Barta and Temple with polynomials for a linear-plus-quadratic potential in a box

(a) A particle in the interval 0 < x < 1, with ψ = 0 on the boundary, has H = −d²/dx² + V with V = 2x² − 30x (ħ²/2m = 1). E₀ is its lowest energy. Enclose E₀.
(b) As in (a), with V = 12x² − 30x.
(c) As in (a), with V = 20x² − 30x.

Bounds are rounded outwards (lower ones down, upper ones up), the second level without V is rounded down, and energy variances are rounded up. Gaps and percentages come from the rounded numbers as printed.

(a) Writing ψ = xf(x) makes f a radial function in 3 dimensions, with ∇²f = f″ + 2f′/x and weight x².

If f > 0 inside, Barta's inequality gives E₀ ≥ inf U, where U = Hf/f.

For f = (1 − x)(1 + x) = 1 − x², Hf = 6 − 30x + 2x² + 30x³ − 2x⁴, and
  (1 − x)(1 + x)(U + 25/3) = 43/3 − 30x − 19x²/3 + 30x³ − 2x⁴ = x(x − 2/3)²(82/3 − 2x) + 31(x − 569/837)² + 158/22599 ≥ 0
so E₀ ≥ −25/3 > −8.34.

Without V the second level of this sector is 4π² > 39. As
  V + 28 = 28 − 30x + 2x² = (1 − x)(28 − 2x) ≥ 0
H's second level is E₁ ≥ 39 − 28 = 11 = ρ. If E₁ ≥ ρ, then (H − E₀)(H − ρ) ≥ 0, so a state of mean energy η < ρ and variance σ² gives Temple's bounds η − σ²/(ρ − η) ≤ E₀ ≤ η.

For f = 1 + x − 3x² + x³, (H + 5)f = −2/x + 23 − 37x − 43x² + 97x³ − 36x⁴ + 2x⁵. Averaging over the normalized measure, ⟨xⁿ⟩ = 3/(n + 3). Then
  ‖f‖² = ⟨1 + 2x − 5x² − 4x³ + 11x⁴ − 6x⁵ + x⁶⟩ = 1 + 3/2 − 3 − 2 + 33/7 − 9/4 + 1/3 = 25/84
  (f, (H + 5)f) = ⟨−2/x + 21 − 8x − 151x² + 188x³ + 153x⁴ − 368x⁵ + 207x⁶ − 42x⁷ + 2x⁸⟩ = −3 + 21 − 6 − 453/5 + 94 + 459/7 − 138 + 69 − 63/5 + 6/11 = −32/385
  ‖(H + 5)f‖² = ⟨4/x² − 92/x + 677 − 1530x − 997x² + 7788x³ − 6993x⁴ − 5586x⁵ + 12357x⁶ − 7156x⁷ + 1684x⁸ − 144x⁹ + 4x¹⁰⟩ = 12 − 138 + 677 − 2295/2 − 2991/5 + 3894 − 2997 − 8379/4 + 4119 − 10734/5 + 5052/11 − 36 + 12/13 = 2257/572
so η = −5 + (−32/385)/(25/84) = −7259/1375 and σ² = (2257/572)/(25/84) − (384/1375)² < 13.2. Thus E₀ ≥ −7259/1375 − 13.2/(11 + 7259/1375) > −6.10.

So −6.10 ≤ E₀ ≤ −5.27, a gap of 7.8% of the kinetic energy (10.7). Numerically (uncertified) E₀ ≈ −5.408. On the same scale the lower bounds −8.34 and −6.10 miss it by 27% and 6.5%, and the upper by 1.3%.

(b) For f = (1 − x)(1 + x) = 1 − x², Hf = 6 − 30x + 12x² + 30x³ − 12x⁴, and
  (1 − x)(1 + x)(U + 35/8) = 83/8 − 30x + 61x²/8 + 30x³ − 12x⁴ = (x − 7/12)²[x(16 − 12x) + 243/8] + (5/128 − x/144) ≥ 0
so E₀ ≥ −35/8 = −4.375.

As
  V + 18 = 18 − 30x + 12x² = (1 − x)(18 − 12x) ≥ 0
H's second level is E₁ ≥ 39 − 18 = 21 = ρ.

For f = 1 + x/2 − 5x²/2 + x³, (H + 2)f = −1/x + 17 − 41x − 8x² + 83x³ − 60x⁴ + 12x⁵. Averaging over the normalized measure, ⟨xⁿ⟩ = 3/(n + 3). Then
  ‖f‖² = ⟨1 + x − 19x²/4 − x³/2 + 29x⁴/4 − 5x⁵ + x⁶⟩ = 1 + 3/4 − 57/20 − 1/4 + 87/28 − 15/8 + 1/3 = 181/840
  (f, (H + 2)f) = ⟨−1/x + 33/2 − 30x − 72x² + 397x³/2 − 79x⁴/2 − 467x⁵/2 + 239x⁶ − 90x⁷ + 12x⁸⟩ = −3/2 + 33/2 − 45/2 − 216/5 + 397/4 − 237/14 − 1401/16 + 239/3 − 27 + 36/11 = −31/18480
  ‖(H + 2)f‖² = ⟨1/x² − 34/x + 371 − 1378x + 1243x² + 3598x³ − 8806x⁴ + 4000x⁵ + 6865x⁶ − 10152x⁷ + 5592x⁸ − 1440x⁹ + 144x¹⁰⟩ = 3 − 51 + 371 − 2067/2 + 3729/5 + 1799 − 3774 + 1500 + 6865/3 − 15228/5 + 16776/11 − 360 + 432/13 = 5813/4290
so η = −2 + (−31/18480)/(181/840) = −7995/3982 and σ² = (5813/4290)/(181/840) − (31/3982)² < 6.29. Thus E₀ ≥ −7995/3982 − 6.29/(21 + 7995/3982) > −2.282.

So −2.282 ≤ E₀ ≤ −2.007, a gap of 2.7% of the kinetic energy (10.2). Numerically (uncertified) E₀ ≈ −2.0844. On the same scale the lower bounds −4.375 and −2.282 miss it by 22% and 1.9%, and the upper by 0.76%.

(c) For f = (1 − x)(1 + x) = 1 − x², Hf = 6 − 30x + 20x² + 30x³ − 20x⁴, and
  (1 − x)(1 + x)(U + 17/8) = 65/8 − 30x + 143x²/8 + 30x³ − 20x⁴ = (x − 1/2)²[(1 − x)(10 + 20x) + 45/2] + 3x²/8 ≥ 0
so E₀ ≥ −17/8 = −2.125.

For f = (1 − x)(1 + x − x²) = 1 − 2x² + x³, Hf = 12 − 42x + 20x² + 60x³ − 70x⁴ + 20x⁵, and
  (1 + x − x²)(U + 4/3) = 40/3 − 86x/3 − 34x²/3 + 50x³ − 20x⁴ = (x − 2/3)²[x(70/3 − 20x) + 911/36] + (121/36)(x − 26/33)² ≥ 0
so E₀ ≥ −4/3 > −1.334.

As
  V + 45/4 = 45/4 − 30x + 20x² = 20(x − 3/4)² ≥ 0
H's second level is E₁ ≥ 39 − 45/4 > 27 = ρ.

For f = 1 + x − 7x²/2 + 3x³/2, Hf = −2/x + 21 − 48x − 10x² + 125x³ − 115x⁴ + 30x⁵. Averaging over the normalized measure, ⟨xⁿ⟩ = 3/(n + 3). Then
  ‖f‖² = ⟨1 + 2x − 6x² − 4x³ + 61x⁴/4 − 21x⁵/2 + 9x⁶/4⟩ = 1 + 3/2 − 18/5 − 2 + 183/28 − 63/16 + 3/4 = 139/560
  (f, Hf) = ⟨−2/x + 19 − 20x − 269x²/2 + 629x³/2 − 27x⁴ − 1075x⁵/2 + 620x⁶ − 555x⁷/2 + 45x⁸⟩ = −3 + 19 − 15 − 807/10 + 629/4 − 81/7 − 3225/16 + 620/3 − 333/4 + 135/11 = 1949/18480
  ‖Hf‖² = ⟨4/x² − 84/x + 633 − 1976x + 1384x² + 6670x³ − 16850x⁴ + 9800x⁵ + 15045x⁶ − 29350x⁷ + 20725x⁸ − 6900x⁹ + 900x¹⁰⟩ = 12 − 126 + 633 − 1482 + 4152/5 + 3335 − 50550/7 + 3675 + 5015 − 8805 + 62175/11 − 1725 + 2700/13 = 4687/5005
so η = (1949/18480)/(139/560) = 1949/4587 and σ² = (4687/5005)/(139/560) − (1949/4587)² < 3.6. Thus E₀ ≥ 1949/4587 − 3.6/(27 − 1949/4587) > 0.289.

So 0.289 ≤ E₀ ≤ 0.425, a gap of 1.4% of the kinetic energy (9.98). Numerically (uncertified) E₀ ≈ 0.4113. On the same scale the lower bounds −2.125, −1.334 and 0.289 miss it by 25%, 17% and 1.2%, and the upper by 0.14%.